Ground-state bootstrap of three planar rotors with antiferromagnetic coupling

The angles φⱼ have period 2π, and nⱼ = −i ∂/∂φⱼ has no cut-off. H = n₁² + n₂² + 0.5n₃² + V, with
  V = cos φ₁ + cos φ₂ + cos φ₃ + 3 cos(φ₁ − φ₃) + 3 cos(φ₁ − φ₂) + 3 cos(φ₂ − φ₃).
Bound the ground energy E₀ on both sides.

Bounds, including derived ones, are rounded outwards (lower ones down, upper ones up). Gaps and growth factors come from the printed numbers.

The ground state is invariant under (φ₁, φ₂, φ₃) → (−φ₁, −φ₂, −φ₃) and (φ₁, φ₂) → (φ₂, φ₁). For an angle θ, write i[H, θ] = 2κm with [θ, m] = i, and V′ = i[m, V]. The stationarity of m sin tθ is the recursion 2κt⟨m cos tθ m⟩ = ⟨V′ sin tθ⟩ − ½κt³⟨cos tθ⟩. For instance, at t = 1:
  θ = φ₁: κ = 1, m = n₁, V′ = −sin φ₁ − 3 sin(φ₁ − φ₃) − 3 sin(φ₁ − φ₂)
    ⟨m cos θ m⟩ = −0.25 − 0.25⟨cos φ₁⟩ − 0.75⟨cos φ₂⟩ − 0.75⟨cos φ₃⟩ + 0.25⟨cos 2φ₁⟩ + 0.75⟨cos(2φ₁ − φ₃)⟩ + 0.75⟨cos(2φ₁ − φ₂)⟩
  θ = φ₁ − φ₃: κ = 1.5, m = (2n₁ − n₃)/3, V′ = (−2 sin φ₁ + sin φ₃ − 9 sin(φ₁ − φ₃) − 6 sin(φ₁ − φ₂) − 3 sin(φ₂ − φ₃))/3
    ⟨m cos θ m⟩ = (−18 − 2⟨cos φ₁⟩ − 4⟨cos φ₃⟩ − 9⟨cos(φ₁ − φ₃)⟩ − 6⟨cos(φ₁ − φ₂)⟩ − 12⟨cos(φ₂ − φ₃)⟩ + 4⟨cos(2φ₁ − φ₃)⟩ + 2⟨cos(φ₁ − 2φ₃)⟩ + 18⟨cos(2φ₁ − 2φ₃)⟩ + 12⟨cos(2φ₁ − φ₂ − φ₃)⟩ + 6⟨cos(φ₁ + φ₂ − 2φ₃)⟩)/36

For a real periodic F, H is the local energy ε = (H exp F)/exp F plus a positive form in the operators ∂ⱼ − ∂ⱼF. Take
  F = −0.28 cos φ₁ − 0.28 cos φ₂ − 0.32 cos φ₃ − 0.73 cos(φ₁ − φ₃) − 0.68 cos(φ₁ − φ₂) − 0.73 cos(φ₂ − φ₃)
  ∂₁F = 0.28 sin φ₁ + 0.73 sin(φ₁ − φ₃) + 0.68 sin(φ₁ − φ₂)
  ∂₂F = 0.28 sin φ₂ − 0.68 sin(φ₁ − φ₂) + 0.73 sin(φ₂ − φ₃)
  ∂₃F = 0.32 sin φ₃ − 0.73 sin(φ₁ − φ₃) − 0.73 sin(φ₂ − φ₃)
  ε = −1.36575 + 0.4128 cos φ₁ + 0.4128 cos φ₂ + 0.4312 cos φ₃ + 0.0392 cos 2φ₁ + 1.4086 cos(φ₁ − φ₃) + 1.37355 cos(φ₁ − φ₂) + 0.0392 cos 2φ₂ + 1.4086 cos(φ₂ − φ₃) + 0.0256 cos 2φ₃ + 0.2044 cos(2φ₁ − φ₃) + 0.1904 cos(2φ₁ − φ₂) + 0.1168 cos(φ₁ − 2φ₃) + 0.1904 cos(φ₁ − 2φ₂) + 0.2044 cos(2φ₂ − φ₃) + 0.1168 cos(φ₂ − 2φ₃) + 0.399675 cos(2φ₁ − 2φ₃) + 0.4964 cos(2φ₁ − φ₂ − φ₃) + 0.4624 cos(2φ₁ − 2φ₂) + 0.26645 cos(φ₁ + φ₂ − 2φ₃) + 0.4964 cos(φ₁ − 2φ₂ + φ₃) + 0.399675 cos(2φ₂ − 2φ₃)
A sum of squares proves ε ≥ −2.95, so E₀ ≥ −2.95.

At level L, an operator O combines products of up to L of V's exponentials, and of up to L − 1 with one nⱼ. Every state has ⟨O†O⟩ ≥ 0, and the ground state is stationary and has ⟨O†[H, O]⟩ ≥ 0 too. The least and greatest ⟨H⟩ that they allow bound E₀, by exactly checked semidefinite duals. The gap is from the lower bound to the best trial energy, relative to the zero-point energy, E₀ − min V ≈ 2.10.

L | operators | lower, from ⟨O†O⟩ alone | lower | upper | gap | seconds
1 | 16 | −3.06 | −2.89 | none | 0.15 | 0.2
2 | 94 | −2.593 | −2.5714 | −1.84 | 0.0025 | 5

Trial states give E₀ ≤ −1.69 (a product state) and E₀ ≤ −2.5662 (all |nⱼ| ≤ 9). The bootstrap's upper bound can't pass about −2.35, the ground energy with n shifted by (0.5, 0.5, 0), whose commutators are the same. With constraints left out at level 2:

restriction | lower | distance from the best trial energy grows by
no exponential multiplies an nⱼ | −2.617 | ×9.8
no product of two exponentials | −2.618 | ×10
no new operator uses φ₁ or φ₂ | −2.587 | ×4.0
no new operator uses φ₁ − φ₃ or φ₂ − φ₃ | −2.635 | ×13
no new operator uses φ₁ − φ₂ | −2.596 | ×5.7

The constraints bound other means too. The last two columns are uncertified.

mean of | certified at level 2, with ⟨H⟩ ≤ the trial energy | an optimum of ⟨O†O⟩ ≥ 0 at level 1 | product state
cos(φ₁ − φ₂) | [−0.33, −0.18] | −0.34 | −0.29
cos(φ₁ − φ₃) | [−0.398, −0.325] | −0.39 | −0.52
cos φ₁ | [−0.18, −0.05] | −0.067 | 0.66
n₁² | [0.271, 0.295] | 0.25 | 0.46
n₁n₂ | [−0.128, −0.064] | −0.11 | 0 within 10⁻⁴
n₃² | [0.347, 0.399] | 0.30 | 0.73

O = 0.2 sin φ₁ + 0.2 sin φ₂ − sin φ₃ has zero mean, ⟨O[H, O]⟩ ≤ 0.313 and ⟨O²⟩ ≥ 0.617, so E₁ − E₀ ≤ 0.508 (diagonalization gives 0.361).